Effective mass along ∇y from the ground state's density, in a centred rectangular lattice with plane group cm

In the infinite continuum, H = −∇² + (∇²√ρ)/√ρ has ground state √ρ, where

ρ = 1 + 0.25 C₁ − 0.6 C₂
C₁ = cos x cos y
C₂ = sin 2y

The coordinates are the phases of the reciprocal basis vectors, in which ∇² = ∂x² + 0.5∂y². For small k along ∇y the lowest band is φ|k|². Bound φ = m/m*, which is also a mean-field condensate's superfluid fraction at this density.

Bounds are rounded outwards (lower ones down, upper ones up). Percentages come from the printed numbers.

For periodic u, the state √ρ exp(iκ(y + u)) has energy κ²J, where J = ⟨ρ|∇(y + u)|²⟩ is a mean over the cell. The best u is exact to order κ², so φ = min J/0.5. Subdividing the cell proves 0.21 ≤ ρ ≤ 1.79, so φ ≥ 0.21. By Cauchy–Schwarz, any conserved current also gives a lower bound. A uniform one gives φ ≥ 1/⟨1/ρ⟩ ≥ 0.76, and straight streamlines (Leggett) the mean of each line's harmonic mean, φ ≥ 0.76. At fixed y, ρ averages to 1 − 0.6 sin 2y, so the best u(y) gives the harmonic mean of that, φ ≤ 0.81.

Any u has a residual r = ∇·ρ∇(y + u), and correcting it would lower J by exactly ⟨r (−∇·ρ∇)⁻¹ r⟩. Replacing ρ there by its extremes puts the minimum between J − R/0.21 and J − R/1.79, where R = ⟨r (−∇²)⁻¹ r⟩. These seven waves are needed, with −∇²f = tf:

wave | t | mean square
f₁ = cos x sin y | 1.5 | 1/4
f₂ = cos 2y | 2 | 1/2
f₃ = cos x cos y | 1.5 | 1/4
f₄ = sin 2y | 2 | 1/2
f₅ = cos x cos 3y | 5.5 | 1/4
f₆ = cos 2x sin 2y | 6 | 1/4
f₇ = sin 4y | 8 | 1/2

∇y·∇C₁ = −0.5 f₁ and ∇y·∇C₂ = f₂. So u = 0 has r = −0.125 f₁ − 0.6 f₂ and R = 0.125²×(1/4)/1.5 + 0.6²×(1/2)/2 ≈ 0.09260, giving 0.11 ≤ φ ≤ 0.90, which gains nothing from below. Next vary u in f₁ and f₂.

−∇·(C₁∇f₁) = (1/4) f₄ + (3/4) f₆
−∇·(C₂∇f₁) = (1/4) f₃ − (5/4) f₅
−∇·(C₁∇f₂) = (1/2) f₃ + (3/2) f₅
−∇·(C₂∇f₂) = 2 f₇

With coefficients c₁ and c₂, J = 0.5 + 0.0625 c₁ + 0.6 c₂ + 0.375 c₁² + c₂². Near its minimum, u = −0.08 f₁ − 0.3 f₂ has J ≈ 0.4074 and
r = −0.005 f₁ + 0.0255 f₃ + 0.005 f₄ + 0.1725 f₅ + 0.015 f₆ − 0.36 f₇.
Then R ≈ 0.009581 (its largest parts being 84.5% from f₇, 14.1% from f₅ and 1.13% from f₃), so 0.723 ≤ φ ≤ 0.805. The best u has the symmetry of ∇y·∇ρ, and all such waves up to a cutoff give:

symmetrized waves in u | J/0.5 ≤ | φ ≥ | φ ≤ | width/(1 − φ) | time
4 with t ≤ 2 | 0.815 | 0.723 | 0.804 | 38% | 1 ms
11 with t ≤ 8 | 0.794 | 0.779 | 0.792 | 6.2% | 13 ms
26 with t ≤ 21.5 | 0.7897 | 0.7873 | 0.7894 | 0.99% | 1 ms
61 with t ≤ 49.5 | 0.78898 | 0.78876 | 0.78896 | 0.095% | 3 ms
137 with t ≤ 114 | 0.7889104 | 0.7889092 | 0.7889103 | 0.00052% | 11 ms

So 1.2675712 ≤ m*/m ≤ 1.2675730. Second order in ρ − 1 gives 1 − 0.09260/0.5, which is provably too high, by about 12% of 1 − φ. Along ∇x, φ lies in [0.988, 0.989], so that direction is lighter.

Changing the modulation gives:

ρ | second order | certified φ
1 + 0.125 C₁ − 0.3 C₂ | 0.954 | [0.952, 0.953]
1 − 0.6 C₂ | 0.820 | [0.799, 0.801]
1 + 0.25 C₁ | 0.995 | [0.994, 0.995]